The order of the low levels of LiHe₂H⁶⁺ (line with spacings R, 2R and R, R = 1.25 bohr)

Two electrons move in the continuum around fixed nuclei: He(1), Li, H and He(2) lie on a line in that order, with spacings R, 2R and R, where R = 1.25. In atomic units Ĥ = h₁ + h₂ + 1/r₁₂, with h = −∇²/2 − 2/r_He(1) − 3/r_Li − 1/r_H − 2/r_He(2). Energies omit the nuclear repulsion, 2/1.25 + 6/1.25 + 3/2.5 + 2/3.75 + 6/3.75 + 4/5 ≈ 10.533. The point group is C∞v, of whose rotations about the z axis only multiples of 45° are used to sort the states. Levels are numbered 1¹Σ⁺, 2¹Σ⁺, … in each sector. How much of their order can be proved?

Bounds are rounded outwards (lower ones down, upper ones up). Gaps come from the printed numbers.

The states of h below −1.79 are counted by the eigenvalues above 1 of its Birman–Schwinger kernel. Expanding that in 1540 Sturmians, with a bound on the rest, shows that eigenvalue number 19 is at most 0.988, so there are only 18: 8×σ + 4×π + δ. Gaussian orbitals |i⟩ approximate those, and 4×σ + π more allow for correlation. Bounds on their residuals prove h ≥ Σ eᵢ|i⟩⟨i| − 1.79(1 − P), where P projects on all 24. These are the main ones used below, with their radius about the centre of charge, their mean inverse distance from each kind of centre (which shows where they sit) and their e:

orbital | √⟨r²⟩ | ⟨1/r_He(1)⟩ | ⟨1/r_Li⟩ | ⟨1/r_H⟩ | ⟨1/r_He(2)⟩ | e
1σ | 1.19 | 0.89 | 2.92 | 0.39 | 0.26 | −7.093
2σ | 2.15 | 2.10 | 1.04 | 0.29 | 0.21 | −4.748
3σ | 2.62 | 0.22 | 0.30 | 1.04 | 1.79 | −4.131
4σ | 1.76 | 0.39 | 0.69 | 0.80 | 0.67 | −3.291
1π | 1.8 | 0.70 | 0.91 | 0.36 | 0.25 | −3.244
5σ | 2.2 | 0.47 | 0.65 | 0.73 | 0.56 | −2.680
2π | 2.3 | 0.39 | 0.45 | 0.57 | 0.45 | −2.428

Without repulsion a configuration has its bare energy, the sum of its e. A state with an electron outside P is only known to lie above −7.093 − 1.79 = −8.883, a ceiling on every bound from these orbitals. Bazley's projection restores part of the repulsion: by Cauchy–Schwarz, 1/r₁₂ is at least the operator that is (Q r₁₂ Q)⁻¹ on a set Q of configurations and 0 elsewhere, so that replacement lowers every level. Here Q holds all 576 products, and the true Ĥ in the same space gives upper bounds (38 s). Each gap is relative to the level's distance below the one-electron ion at −7.085.

level | leading configuration (uncertified) | its bare energy | lower | upper | gap
1¹Σ⁺ | (1σ)² 95% | −7.093 − 7.093 = −14.186 | −12.671 | −12.514 | 2.9%
1³Σ⁺ | 1σ 2σ 98% | −7.093 − 4.748 = −11.841 | −11.087 | −11.042 | 1.1%
2¹Σ⁺ | 1σ 3σ 98% | −7.093 − 4.131 = −11.224 | −10.939 | −10.924 | 0.39%
2³Σ⁺ | 1σ 3σ 98% | −7.093 − 4.131 = −11.224 | −10.934 | −10.921 | 0.34%
3¹Σ⁺ | 1σ 2σ 92% | −7.093 − 4.748 = −11.841 | −10.882 | −10.748 | 3.7%
3³Σ⁺ | 1σ 4σ 94% | −7.093 − 3.291 = −10.384 | −9.880 | −9.859 | 0.76%
4¹Σ⁺ | 1σ 4σ 87% | −7.093 − 3.291 = −10.384 | −9.847 | −9.812 | 1.3%
1³Π | 1σ 1π 96% | −7.093 − 3.244 = −10.337 | −9.607 | −9.575 | 1.3%
1¹Π | 1σ 1π 92% | −7.093 − 3.244 = −10.337 | −9.534 | −9.477 | 2.4%
4³Σ⁺ | 1σ 5σ 94% | −7.093 − 2.680 = −9.773 | −9.260 | −9.218 | 2.0%
5¹Σ⁺ | 1σ 5σ 85% | −7.093 − 2.680 = −9.773 | −9.208 | −9.135 | 3.6%
2³Π | 1σ 2π 89% | −7.093 − 2.428 = −9.521 | −9.140 | −9.112 | 1.4%
2¹Π | 1σ 2π 88% | −7.093 − 2.428 = −9.521 | −9.136 | −9.104 | 1.6%

The same calculation puts every other level at −8.883 or above, so exactly 5·1 + 2·2 + 4·3 + 2·6 = 33 states lie lower, counting each level's spin and spatial degeneracy. The proved order is 1¹Σ⁺ < 1³Σ⁺ < {2¹Σ⁺, 2³Σ⁺} < 3¹Σ⁺ < 3³Σ⁺ < 4¹Σ⁺ < 1³Π < 1¹Π < 4³Σ⁺ < {5¹Σ⁺, 2³Π, 2¹Π}, with overlapping enclosures in braces. Repulsion puts 2³Σ⁺ below 3¹Σ⁺, although 1σ 3σ starts 0.617 above 1σ 2σ.

Separate Temple–Lehmann bounds with correlated Gaussians narrow 1¹Σ⁺ to [−12.5262177, −12.5261876], 1³Σ⁺ to [−11.04816, −11.04645], 2¹Σ⁺ to [−10.92512, −10.92462], 3¹Σ⁺ to [−10.76770, −10.76714] and 1³Π to [−9.58108, −9.57957].

Where one configuration makes up at least half of both a triplet and a singlet of the same symmetry, the best of these enclosures test Hund's rule. The means are those of the pure configuration in each spin:

configuration | levels | ⟨r₁₂⟩ | ⟨1/r₁₂⟩ | singlet − triplet | lower level
1σ 2σ | 1³Σ⁺, 3¹Σ⁺ | 1.41, 1.23 | 0.802, 1.10 | [0.27875, 0.28102] | triplet
1σ 3σ | 2³Σ⁺, 2¹Σ⁺ | 3.57, 3.57 | 0.295, 0.297 | [−0.00412, 0.00938] | undecided
1σ 4σ | 3³Σ⁺, 4¹Σ⁺ | 2.21, 2.18 | 0.560, 0.652 | [0.012, 0.068] | triplet
1σ 1π | 1³Π, 1¹Π | 1.49, 1.36 | 0.796, 0.954 | [0.04557, 0.10408] | triplet
1σ 5σ | 4³Σ⁺, 5¹Σ⁺ | 2.30, 2.28 | 0.540, 0.619 | [0.010, 0.125] | triplet
1σ 2π | 2³Π, 2¹Π | 2.69, 2.68 | 0.437, 0.445 | [−0.024, 0.036] | undecided